The size of the ground state of the Debye-screened Cornell potential for bottom–charm mesons, from energies alone

In the continuum in three dimensions, H = −0.4∇² + V(r), in GeV and GeV⁻¹, for a reduced mass of 1.25, with V(r) = −0.5e^(−0.2r)/r + (1 − e^(−0.2r)). Without its wavefunction, bound the ground state's kinetic energy ⟨T⟩, ⟨r²⟩, ⟨1/r⟩, the density at the origin, and the polarizability α, defined by the second-order shift −½αF² under a potential Fz. Each gap is relative to the middle of its interval.

Bounds are rounded outwards (lower ones down, upper ones up), and the least transition energy Δ is rounded down. Gaps and other percentages come from the printed numbers.

Validated node counts give 0.2249219 < E < 0.224922 for the ground state, and put the lowest p level above 0.5699413. So every dipole transition costs at least Δ = 0.345019. The Thomas–Reiche–Kuhn sum Σ(Eₙ − E)|⟨n|z|0⟩|² = 0.4 then gives ⟨r²⟩ ≤ 1.2/Δ ≤ 3.4781 and ⟨T⟩ ≥ 3Δ/4 ≥ 0.25876 (Bertlmann–Martin).

For any f, the ground-state energy E(δ) of H + δf is concave in δ, with slope ⟨f⟩ at 0. So ⟨f⟩ lies between (E(δ) − E)/δ and (E − E(−δ))/δ, which need only lower bounds on E(±δ) and the upper bound on E. A numerical wavefunction was used to choose the size of δ, but any δ gives valid bounds.

For f = T, which changes the mass:
δ | E(δ) above | lower | E(−δ) above | upper | gap
0.1 | 0.25541 | 0.304 | 0.19004 | 0.349 | 14%
0.02 | 0.2313362 | 0.3207 | 0.2183334 | 0.3295 | 2.7%
0.004 | 0.2262184 | 0.3241 | 0.2236184 | 0.3259 | 0.55%

For f = r², H − δf is unbounded below, which gives no upper bound:
δ | E(δ) above | lower
0.01 | 0.25450 | 2.95
0.002 | 0.2311637 | 3.120
0.0004 | 0.2261861 | 3.160

For f = 1/r:
δ | E(δ) above | lower | E(−δ) above | upper | gap
0.05 | 0.268612 | 0.873 | 0.179083 | 0.917 | 4.9%
0.01 | 0.2338295 | 0.8907 | 0.2159283 | 0.8994 | 0.97%
0.002 | 0.2267102 | 0.8941 | 0.2231300 | 0.8960 | 0.21%

For f = V′ = 0.1(5 + r + 2r²)e^(−0.2r)/r²:
δ | E(δ) above | lower | E(−δ) above | upper | gap
0.02 | 0.241856 | 0.846 | 0.206534 | 0.920 | 8.4%
0.004 | 0.2284164 | 0.873 | 0.2213695 | 0.889 | 1.8%
0.0008 | 0.2256253 | 0.8791 | 0.2242161 | 0.8824 | 0.37%

From ⟨T⟩ ≤ 0.3259, Heisenberg's inequality gives ⟨r²⟩ ≥ 0.9/⟨T⟩ ≥ 2.7615, and its Coulomb version gives ⟨1/r⟩ ≤ √(⟨T⟩/0.4) ≤ 0.90264. The first is exact for a Gaussian and the second for an exponential. At the uncertified true values, ⟨T⟩ ≈ 0.32499, ⟨r²⟩ ≈ 3.1709 and ⟨1/r⟩ ≈ 0.89505, these two inequalities miss by 13% and 0.71%, while the sum rule misses ⟨r²⟩ by 9.7% and ⟨T⟩ by 20%.

Altogether 3.16 ≤ ⟨r²⟩ ≤ 3.4781. Since α = 2Σ|⟨n|z|0⟩|²/(Eₙ − E), Cauchy–Schwarz with the sum rule gives α ≥ ⟨r²⟩²/1.8 ≥ 5.5 (Kirkwood), and replacing each denominator by Δ gives α ≤ 2⟨r²⟩/(3Δ) ≤ 6.8. By Schwinger's identity, |ψ(0)|² = ⟨V′⟩/(1.6π) is between 0.17489 and 0.17555.

The same steps for other parameters, each with its own small δ:
- V = −0.5e^(−0.1r)/r + 2(1 − e^(−0.1r)) has Δ = 0.39508 and 0.2963 ≤ ⟨T⟩ ≤ 0.3575, so 2.517 ≤ ⟨r²⟩ ≤ 3.038, which miss the uncertified 2.8314 by 11% and 7.3%. Concavity gives ⟨r²⟩ ≥ 2.818, so 4.41 ≤ α ≤ 5.13.
- V = −0.5e^(−0.4r)/r + 0.5(1 − e^(−0.4r)) has Δ = 0.2316 and 0.1737 ≤ ⟨T⟩ ≤ 0.257, so 3.501 ≤ ⟨r²⟩ ≤ 5.182, which miss the uncertified 4.2815 by 18% and 21%. Concavity gives ⟨r²⟩ ≥ 4.246, so 10.0 ≤ α ≤ 15.0.
- V = −0.5e^(−0.8r)/r + 0.25(1 − e^(−0.8r)) has Δ = 0.021749 and 0.01631 ≤ ⟨T⟩ ≤ 0.1005, so 8.955 ≤ ⟨r²⟩ ≤ 55.18, which miss the uncertified 16.726 by 46% and 230%. Concavity gives ⟨r²⟩ ≥ 16.55, so 152 ≤ α ≤ 1692.